A quantum Hall bilayer at total filling 1 of the n = 2 Landau level, with Yukawa repulsion

Spin-polarized electrons, half in each of two infinite planes, are confined to the n = 2 Landau level, at total filling ν = 1, with no tunnelling. Lengths are in magnetic lengths ℓ, and energies in e²/ℓ. The pair potential is v(r) = exp(−0.6r)/r, with transform v̂(k) = 2π/√(k² + 0.36). The level's form factor is F = 1 − x + (1/8)x², with x = k². Between the layers it is v_o = v(√(r² + d²)), for separations d = 0.4, 1 and 3. We bound ε, the least interaction energy per particle less the uniform mean field, in this projected model.

Bounds are rounded outwards: lower ones and their terms down, and upper ones (the trial states' energies) up. Gaps and percentages come from the printed numbers.

A particle has on average aₘ ≥ 0 partners of relative angular momentum m in its own layer, and bₘ ≥ 0 in the other. The guiding centres Rⱼ have three nonnegative structure factors s = ⟨|Σⱼσⱼ exp(ik·Rⱼ)|²⟩/N, averaged over angles. In s₊, σ = 1 and the mean density's peak is removed; in s₋, σ = ±1 by layer; and in sₓ, σ flips the layer. With [f] = ∫s f exp(−x/2) dx, x = k² and Laguerre's Lₘ(x),

aₘ = 1 − 2(−1)ᵐ + ([Lₘ]₊ + [Lₘ]₋)/2, bₘ = 1 + ([Lₘ]₊ − [Lₘ]₋)/2, [Lₘ]ₓ = (−1)ᵐ(2 − bₘ).

The last relation holds because swapping a pair's labels is, by the statistics, swapping its positions. Likewise aₘ = 0 for even m. With U_± = F²(v̂ ± v̂_o)/(8π), ε = ε₀ + ([U₊]₊ + [U₋]₋)/2, where ε₀ = −½∫(U₊ + U₋) exp(−x/2) dx = −0.24547, rounded down. Since s ≥ 0, any W ≤ U has [W] ≤ [U], and any Y ≥ 0 has [Y] ≥ 0. A certificate is a W whose moment the constraints bound from below. Interval arithmetic proves each inequality for all x > 0.

d = 0.4.
W₊ = 0.01985L₀ + 0.013L₂ + 0.01985L₄ + 0.0013L₅ = 0.054 − 0.1119x + 0.1451x²/2 − 0.0924x³/6 + 0.02635x⁴/24 − 0.0013x⁵/120 ≤ U₊
W₋ = 0.01985L₀ + 0.0129L₂ + 0.01975L₄ + 0.0013L₅ = 0.0538 − 0.1113x + 0.1444x²/2 − 0.092x³/6 + 0.02625x⁴/24 − 0.0013x⁵/120 ≤ U₋
Y = 0.0001L₀ ≥ 0

x | 0.5 | 1.2 | 2 | 3.4 | 8.3 | 8.6 | 18.9
U₊ | 0.1286 | 0.0001 | 0.0627 | 0.1717 | 0.1911 | 0.2943 | 47.81
W₊ | 0.0143 | −0.0002 | 0.0144 | 0.0487 | 0.1015 | 0.1583 | 33.85
U₋ | 0.0236 | 0.00003 | 0.0187 | 0.0634 | 0.1011 | 0.1578 | 33.72
W₋ | 0.0144 | −0.00005 | 0.0145 | 0.0486 | 0.1005 | 0.1569 | 33.66
Y | 0.0001 | 0.0001 | 0.0001 | 0.0001 | 0.0001 | 0.0001 | 0.0001

So [W₊]₊ + [W₋]₋ − [Y]ₓ = 0.205 − 0.108ν + 0.0001b₀ + 0.0001b₂ + 0.0001b₄ + 0.0026a₅, and ε ≥ −0.24547 + 0.04850 = −0.19697.

d = 1.
W₊ = 0.025L₀ + 0.016L₂ + 0.025L₄ + 0.0025L₅ = 0.0685 − 0.1445x + 0.191x²/2 − 0.125x³/6 + 0.0375x⁴/24 − 0.0025x⁵/120 ≤ U₊
W₋ = W₊ ≤ U₋

x | 0.5 | 1.2 | 2 | 3.3 | 8 | 8.7 | 17.9
U₊ | 0.1062 | 0.0001 | 0.0494 | 0.1322 | 0.0913 | 0.2703 | 31.79
W₊ | 0.0176 | −0.0002 | 0.0192 | 0.0601 | 0.0752 | 0.2341 | 30.72
U₋ | 0.0460 | 0.0001 | 0.0319 | 0.0982 | 0.0817 | 0.2449 | 30.92

So [W₊]₊ + [W₋]₋ = 0.254 − 0.137ν + 0.005a₅, and ε ≥ −0.24547 + 0.05850 = −0.18697.

d = 3.
W₊ = 0.026L₀ + 0.0167L₂ − 0.00005L₃ + 0.02555L₄ + 0.0027L₅ = 0.0709 − 0.14895x + 0.19685x²/2 − 0.12915x³/6 + 0.03905x⁴/24 − 0.0027x⁵/120 ≤ U₊
W₋ = 0.0261L₀ + 0.0168L₂ + 0.00005L₃ + 0.02565L₄ + 0.0027L₅ = 0.0713 − 0.14985x + 0.19785x²/2 − 0.12965x³/6 + 0.03915x⁴/24 − 0.0027x⁵/120 ≤ U₋
Y = 0.0001L₀ + 0.0001L₂ − 0.0001L₃ + 0.0001L₄ = 0.0002 − 0.0003x + 0.0004x²/2 − 0.0003x³/6 + 0.0001x⁴/24 ≥ 0

x | 0.5 | 1.2 | 2.5 | 4 | 7.8 | 8.3 | 17.4 | 17.6
U₊ | 0.0808 | 0.0001 | 0.0768 | 0.1200 | 0.0567 | 0.1461 | 27.28 | 28.86
W₊ | 0.0184 | 0.00001 | 0.0387 | 0.0658 | 0.0556 | 0.1430 | 27.14 | 28.71
U₋ | 0.0714 | 0.0001 | 0.0759 | 0.1195 | 0.0567 | 0.1460 | 27.28 | 28.86
W₋ | 0.0185 | −0.0001 | 0.0388 | 0.0663 | 0.0553 | 0.1425 | 27.22 | 28.80
Y | 0.0001 | 0.0001 | 0.0001 | 0.0001 | 0.0017 | 0.0027 | 0.1741 | 0.1841

So [W₊]₊ + [W₋]₋ − [Y]ₓ = 0.262 − 0.1418ν + 0.0054a₅, and ε ≥ −0.24547 + 0.06010 = −0.18537.

Upper bounds come from Hartree–Fock states. In a coherent one every electron is in the layers' even superposition, and in a staggered one each layer has its own shifted copy of the pattern.

State | d = 0.4 | d = 1 | d = 3
coherent uniform occupation | −0.1845 | −0.1531 | −0.1285
staggered stripes | −0.1646 (period 8.7) | −0.1611 (period 6.4) | −0.1606 (period 6.2)
staggered triangular Wigner crystal | −0.1473 | −0.1444 | −0.1432
staggered square Wigner crystal | −0.1517 | −0.1463 | −0.1442
staggered square crystal of 2-particle bubbles | −0.1564 | −0.1553 | −0.1544

Optimized lower bounds follow, first from the pair constraints up to a given m, and last with one group of them left out.

Constraints | d = 0.4 | d = 1 | d = 3 | Time
s ≥ 0 alone | −0.2455 | −0.2455 | −0.2455 | –
m ≤ 1 | −0.2455 | −0.2455 | −0.2455 | 0.1 s
m ≤ 3 | −0.2455 | −0.2455 | −0.2455 | 0.2 s
m ≤ 5 | −0.1967 | −0.1859 | −0.1848 | 0.2 s
m ≤ 7 | −0.1962 | −0.1853 | −0.1842 | 0.3 s
m ≤ 11 | −0.1954 | −0.1847 | −0.1840 | 0.4 s
m ≤ 15 | −0.1952 | −0.1846 | −0.1839 | 0.6 s
m ≤ 19 | −0.1950 | −0.1846 | −0.1839 | 0.9 s
m ≤ 19 without the statistics' zeros | −0.1955 | −0.1854 | −0.1846 | –
m ≤ 18 without aₘ ≥ 0 | −0.1950 | −0.1848 | −0.1842 | –
m ≤ 19 without bₘ ≥ 0 | −0.1952 | −0.1848 | −0.1839 | –
m ≤ 19 without sₓ ≥ 0 | −0.1955 | −0.1846 | −0.1839 | –

With gaps relative to the best trial energy:
At d = 0.4, −0.1950 ≤ ε ≤ −0.1845 (5.7%).
At d = 1, −0.1846 ≤ ε ≤ −0.1611 (15%), so the coherent uniform state (Halperin's 111) isn't the ground state.
At d = 3, −0.1839 ≤ ε ≤ −0.1606 (15%), so the coherent uniform state (Halperin's 111) isn't the ground state.

The first amplitudes at the relaxations' optima are uncertified, and 0 means under 0.0005.

m | 0 | 1 | 2 | 3 | 4 | 5 | 6 | 7
pseudopotential Vₘ in a layer | 0.214 | 0.0949 | 0.125 | 0.0831 | 0.119 | 0.0552 | 0.0346 | 0.0237
d = 0.4, Vₘ across | 0.152 | 0.0870 | 0.0882 | 0.0723 | 0.0714 | 0.0477 | 0.0322 | 0.0227
d = 0.4, aₘ | 0 | 1.99 | 0 | 1.23 | 0 | 0.01 | 0 | 3.83
d = 0.4, bₘ | 0.001 | 2.00 | 0.02 | 2.76 | 0 | 3.96 | 0.06 | 0.12
d = 1, Vₘ across | 0.0940 | 0.0648 | 0.0573 | 0.0492 | 0.0422 | 0.0328 | 0.0246 | 0.0185
d = 1, aₘ | 0 | 2.13 | 0 | 0.88 | 0 | 0 | 0 | 5.37
d = 1, bₘ | 0.49 | 1.23 | 0.87 | 2.19 | 0 | 2.44 | 1.03 | 0
d = 3, Vₘ across | 0.0213 | 0.0177 | 0.0150 | 0.0128 | 0.0109 | 0.00917 | 0.00771 | 0.00645
d = 3, aₘ | 0 | 2.11 | 0 | 0.88 | 0 | 0 | 0 | 5.42
d = 3, bₘ | 0.71 | 1.05 | 1.07 | 1.82 | 0 | 1.89 | 1.57 | 0